Hydrogen in a hard sphere with a square-planar field

In atomic units and without spin, H = ½p² − 1/r + 50(x⁴ − 6x²y² + y⁴) in the continuum ball r < 1, with ψ = 0 at its wall. Enclose E, the lowest level with L_z ≡ 1 mod 4 and odd parity in z. Levels are counted within that sector.

Bounds are rounded outwards (lower ones and floors down, upper ones up). Gaps come from the printed numbers.

Split off U = 50(x⁴ − 6x²y² + y⁴), which is at least −50 in the ball. The rest separates, and local energies bound its first levels:
level | orbital (m) | at least | with U = −50
1 | 3d (1) | 14.96 | −35.04
2 | 5g (−3) | 32.03 | −17.97
3 | 5g (1) | 32.03 | −17.97
4 | 4d (1) | 39.31 | −10.69
5 | 7i (−3) | 53.91 | 3.91
6 | 7i (1) | 53.91 | 3.91
7 | 7i (5) | 53.91 | 3.91
8 | 6g (−3) | 66.75 | 16.75
9 | 6g (1) | 66.75 | 16.75
10 | 5d (1) | 73.60 | 23.60
11 | 9l (−7) | 80.50 | 30.50

Try f = r²(1 − r)Y(2, 1), where Y(ℓ, m) are normalized spherical harmonics with Condon–Shortley signs.
  (x⁴ − 6x²y² + y⁴)Y(2, 1) = r⁴[−(8√42/231)Y(4, −3) + (4√30030/3003)Y(6, 5) + (4√182/1001)Y(6, −3)], and ⟨r⁴⟩ = 42/143.
With ⟨½p²⟩ = 18 and ⟨1/r⟩ = 3/2, E ≤ 18 − 1.5 ≤ 16.50, and the variance is 166.3. Temple's bound E ≥ ⟨H⟩ − variance/(ρ − ⟨H⟩) needs a floor ρ under level 2 but above ⟨H⟩, and −17.97 is too low.

To raise it, replace U by sU − 50(1 − s), so that every level rises with s. A floor ρ for one level then stays valid at larger s. There, each negative root of (H − ρ)v = μ(H − ρ)²v in a basis gives a floor ρ + 1/μ for one of the levels below (Lehmann). With 168 polynomials, and each s chosen beforehand from their Ritz values:
s | floor used | new floors, from level 1 | seconds, given the matrices
0.1 | 30.50 for level 11 | −30.05, −13.27, −12.70, −5.69, 8.50, 8.90, 9.30, 21.52, 21.97, 28.60 | 0.009
0.2 | 28.60 for level 10 | −25.07, −8.59, −7.44, −0.70, 13.08, 13.89, 14.67, 26.26, 27.17 | 0.008
0.4 | 26.26 for level 8 | −15.16, 0.71, 3.00, 9.28, 22.19, 23.83, 25.37 | 0.008
0.65 | 22.19 for level 5 | −2.87, 12.21, 15.94, 21.74 | 0.009
0.75 | 21.74 for level 4 | 2.01, 16.77, 21.08 | 0.008
0.8 | 21.08 for level 3 | 4.45, 19.04 | 0.008
With ρ = 19.04 as the floor for level 2, the single function f gives E ≥ 16.500 − 166.3/2.54 ≥ −49. Four orthogonal functions, each normalized, do better:
function | row of H | row of H² | coefficient
r²(1 − r)Y(2, 1) | 16.500, 6.876, −3.823, 4.056 | 438.51, 836.42, −258.04, 384.20 | 30
r²(1 − r)(r − 7/10)Y(2, 1) | 6.876, 46.357, −3.113, 3.914 | 836.42, 3877.74, −401.18, 632.87 | −7
r⁴(1 − r)Y(4, −3) | −3.823, −3.113, 37.700, 0 | −258.04, −401.18, 2388.80, −64.58 | 1
r⁶(1 − r)Y(6, 5) | 4.056, 3.914, 0, 66.786 | 384.20, 632.87, −64.58, 7709.55 | −1
That mixture has ⟨H⟩ ≈ 13963.697/951 ≈ 14.683, ⟨H²⟩ ≈ 219541.67/951 ≈ 230.85 and variance 15.3, so 11.1 ≤ E ≤ 14.7.

Lehmann's lower bound is Temple's for the best mixture. Here it and Ritz's upper bound use polynomials in r, x, y and z that vanish at the wall, and Δ ≈ 14.0 is the distance to level 2.
degree | functions | Lehmann from 19.04 | Ritz | gap/Δ | seconds, given the matrices
3 | 1 | −49 | 17 | 4.7 | 0.003
4 | 2 | 9.8 | 15.0 | 0.37 | 0.003
5 | 5 | 10.7 | 14.6 | 0.28 | 0.003
6 | 8 | 11.9 | 14.5 | 0.19 | 0.004
7 | 14 | 12.5 | 14.3 | 0.13 | 0.003
9 | 30 | 13.90 | 14.14 | 0.017 | 0.004
11 | 55 | 14.067 | 14.132 | 0.0046 | 0.005
13 | 91 | 14.1248 | 14.1296 | 3.4e-4 | 0.007
16 | 168 | 14.12934 | 14.12945 | 7.9e-6 | 0.02
The first floor, −17.97, is below E itself.

The best function has ⟨x⁴ − 6x²y² + y⁴⟩ ≈ −0.0369 (f has 0), and its largest weights are 0.9569 on Y(2, 1), 0.0312 on Y(4, −3), 0.0075 on Y(6, 5), 0.0030 on Y(4, 1) and 7.0e-4 on Y(6, −3) (uncertified).

Scaling the applied field:
factor | steps in s | level 2's floor before | after | lower | upper
0.1 | 1 | 27.03 | 31.73 | 14.9598 | 14.9599
0.3 | 2 | 17.03 | 31.07 | 14.8985 | 14.8986
0.7 | 5 | −2.97 | 29.49 | 14.5772 | 14.5773
1 | 6 | −17.97 | 19.04 | 14.1293 | 14.1295
At factor 1.3 no bound was found.